Four spins coupled to three boson modes

X and Z are Pauli matrices, a string is a product of them, and a₁, a₂ and a₃ annihilate bosons. Enclose the lowest eigenvalue E₀ of
  (a) H = −2Z₃Z₄ − 4X₁ − X₂ − 4X₃ − 4X₄ + 4a₁†a₁ + (a₁ + a₁†)(Z₁ + 2Z₂) + a₂†a₂ + (a₂ + a₂†)(−Z₁ + Z₂ + 2Z₄) + 2a₃†a₃ + (a₃ + a₃†)(Z₁ + Z₃ + Z₄)
  (b) H = Z₃Z₄ − X₁ − 3X₂ − 4X₃ − 2X₄ + a₁†a₁ + (a₁ + a₁†)(2Z₁ + Z₂) + 4a₂†a₂ + (a₂ + a₂†)(Z₁ − Z₂ − Z₄) + 4a₃†a₃ + (a₃ + a₃†)(Z₁ + Z₃ + 2Z₄)
  (c) H = −Z₃Z₄ − X₁ − 4X₂ − X₃ − X₄ + 4a₁†a₁ + (a₁ + a₁†)(Z₁ + Z₂) + 4a₂†a₂ + (a₂ + a₂†)(Z₁ + 2Z₂ + Z₄) + a₃†a₃ + (a₃ + a₃†)(Z₁ − Z₃ + 2Z₄)

Bounds are rounded outwards (lower ones down, upper ones up). Percentages come from the rounded numbers as printed.

(a) A mode of frequency ω that couples to a spin operator Q has ωa†a + (a + a†)Q = ω(a + Q/ω)†(a + Q/ω) − Q²/ω. The first term is nonnegative, and is dropped. Here Q²/ω is
  (Z₁ + 2Z₂)²/4 = 5/4 + Z₁Z₂, for a₁
  (−Z₁ + Z₂ + 2Z₄)²/1 = 6 − 2Z₁Z₂ − 4Z₁Z₄ + 4Z₂Z₄, for a₂
  (Z₁ + Z₃ + Z₄)²/2 = 3/2 + Z₁Z₃ + Z₁Z₄ + Z₃Z₄, for a₃
so H ≥ −35/4 + K, with K = −3Z₃Z₄ − 4X₁ − X₂ − 4X₃ − 4X₄ + Z₁Z₂ + 3Z₁Z₄ − 4Z₂Z₄ − Z₁Z₃. On any set of mutually anticommuting strings P, Σ⟨P⟩² ≤ 1, because the operator Σ⟨P⟩P has the mean Σ⟨P⟩² and squares to that same number. These inequalities can be added with weights. The weighted sets
  2 × {X₁, Z₁Z₂}
  1 × {X₁, Z₁Z₃}
  1 × {X₃, Z₁Z₃}
  5 × {X₁, Z₁Z₄}
  1 × {X₄, Z₁Z₄}
  2 × {X₂, Z₂Z₄}
  6 × {X₄, Z₂Z₄}
  6 × {Z₃Z₄, X₃}
add up to 6⟨Z₃Z₄⟩² + 8⟨X₁⟩² + 2⟨X₂⟩² + 7⟨X₃⟩² + 7⟨X₄⟩² + 2⟨Z₁Z₂⟩² + 6⟨Z₁Z₄⟩² + 8⟨Z₂Z₄⟩² + 2⟨Z₁Z₃⟩² ≤ 24. By Cauchy–Schwarz, with each squared coupling divided by its coefficient in that sum,
  ⟨K⟩² ≤ 24·(9/6 + 16/8 + 1/2 + 16/7 + 16/7 + 1/2 + 9/6 + 16/8 + 1/2) = 2196/7,
so E₀ ≥ −26.4620.

For an upper bound, give the spins (⟨Z⟩, ⟨X⟩) = (−0.8, 0.6), (1, 0), (0.6, 0.8), (0.96, 0.28), so that ⟨Q⟩ is 1.2 for a₁, 3.72 for a₂ and 0.76 for a₃. A coherent state with a = −⟨Q⟩/ω adds −⟨Q⟩²/ω, and ⟨H⟩ = −2·0.6·0.96 − 4·0.6 − 4·0.8 − 4·0.28 − 0.25·1.44 − 13.8384 − 0.5·0.5776 = −22.3592.

Hence −26.4620 ≤ E₀ ≤ −22.3592, a gap of 18% of the trial energy's depth below the mean over all spin states with no bosons (at 0).

(b) Here Q²/ω is
  (2Z₁ + Z₂)²/1 = 5 + 4Z₁Z₂, for a₁
  (Z₁ − Z₂ − Z₄)²/4 = 3/4 − (1/2)Z₁Z₂ − (1/2)Z₁Z₄ + (1/2)Z₂Z₄, for a₂
  (Z₁ + Z₃ + 2Z₄)²/4 = 3/2 + (1/2)Z₁Z₃ + Z₁Z₄ + Z₃Z₄, for a₃
so H ≥ −29/4 + K, with K = −X₁ − 3X₂ − 4X₃ − 2X₄ − (7/2)Z₁Z₂ − (1/2)Z₁Z₄ − (1/2)Z₂Z₄ − (1/2)Z₁Z₃. The weighted sets
  2 × {X₁, Z₁Z₂}
  7 × {X₂, Z₁Z₂}
  7 × {X₃, Z₁Z₃}
  2 × {X₄, Z₁Z₄}
  2 × {X₄, Z₂Z₄}
add up to 2⟨X₁⟩² + 7⟨X₂⟩² + 7⟨X₃⟩² + 4⟨X₄⟩² + 9⟨Z₁Z₂⟩² + 2⟨Z₁Z₄⟩² + 2⟨Z₂Z₄⟩² + 7⟨Z₁Z₃⟩² ≤ 20. By Cauchy–Schwarz,
  ⟨K⟩² ≤ 20·(1/2 + 9/7 + 16/7 + 4/4 + (49/4)/9 + (1/4)/2 + (1/4)/2 + (1/4)/7) = 8465/63,
so E₀ ≥ −18.8416.

For an upper bound, give the spins (⟨Z⟩, ⟨X⟩) = (−1, 0), (−0.96, 0.28), (0, 1), (−0.8, 0.6), so that ⟨Q⟩ is −2.96 for a₁, 0.76 for a₂ and −2.6 for a₃. Then ⟨H⟩ = −3·0.28 − 4 − 2·0.6 − 8.7616 − 0.25·0.5776 − 0.25·6.76 = −16.636.

Hence −18.8416 ≤ E₀ ≤ −16.636, a gap of 13% of the trial energy's depth below the mean over all spin states with no bosons (at 0).

(c) Here Q²/ω is
  (Z₁ + Z₂)²/4 = 1/2 + (1/2)Z₁Z₂, for a₁
  (Z₁ + 2Z₂ + Z₄)²/4 = 3/2 + Z₁Z₂ + (1/2)Z₁Z₄ + Z₂Z₄, for a₂
  (Z₁ − Z₃ + 2Z₄)²/1 = 6 − 2Z₁Z₃ + 4Z₁Z₄ − 4Z₃Z₄, for a₃
so H ≥ −8 + K, with K = 3Z₃Z₄ − X₁ − 4X₂ − X₃ − X₄ − (3/2)Z₁Z₂ − (9/2)Z₁Z₄ − Z₂Z₄ + 2Z₁Z₃. The weighted sets
  4 × {X₂, Z₁Z₂}
  3 × {X₁, Z₁Z₃}
  2 × {X₁, Z₁Z₄}
  5 × {X₄, Z₁Z₄}
  3 × {X₂, Z₂Z₄}
  5 × {Z₃Z₄, X₃}
add up to 5⟨Z₃Z₄⟩² + 5⟨X₁⟩² + 7⟨X₂⟩² + 5⟨X₃⟩² + 5⟨X₄⟩² + 4⟨Z₁Z₂⟩² + 7⟨Z₁Z₄⟩² + 3⟨Z₂Z₄⟩² + 3⟨Z₁Z₃⟩² ≤ 22. By Cauchy–Schwarz,
  ⟨K⟩² ≤ 22·(9/5 + 1/5 + 16/7 + 1/5 + 1/5 + (9/4)/4 + (81/4)/7 + 1/3 + 4/3) = 181247/840,
so E₀ ≥ −22.6892.

For an upper bound, give the spins (⟨Z⟩, ⟨X⟩) = (−1, 0), (−0.8, 0.6), (0.96, 0.28), (−1, 0), so that ⟨Q⟩ is −1.8 for a₁, −3.6 for a₂ and −3.96 for a₃. Then ⟨H⟩ = −0.96·(−1) − 4·0.6 − 0.28 − 0.25·3.24 − 0.25·12.96 − 15.6816 = −21.4516.

Hence −22.6892 ≤ E₀ ≤ −21.4516, a gap of 5.8% of the trial energy's depth below the mean over all spin states with no bosons (at 0).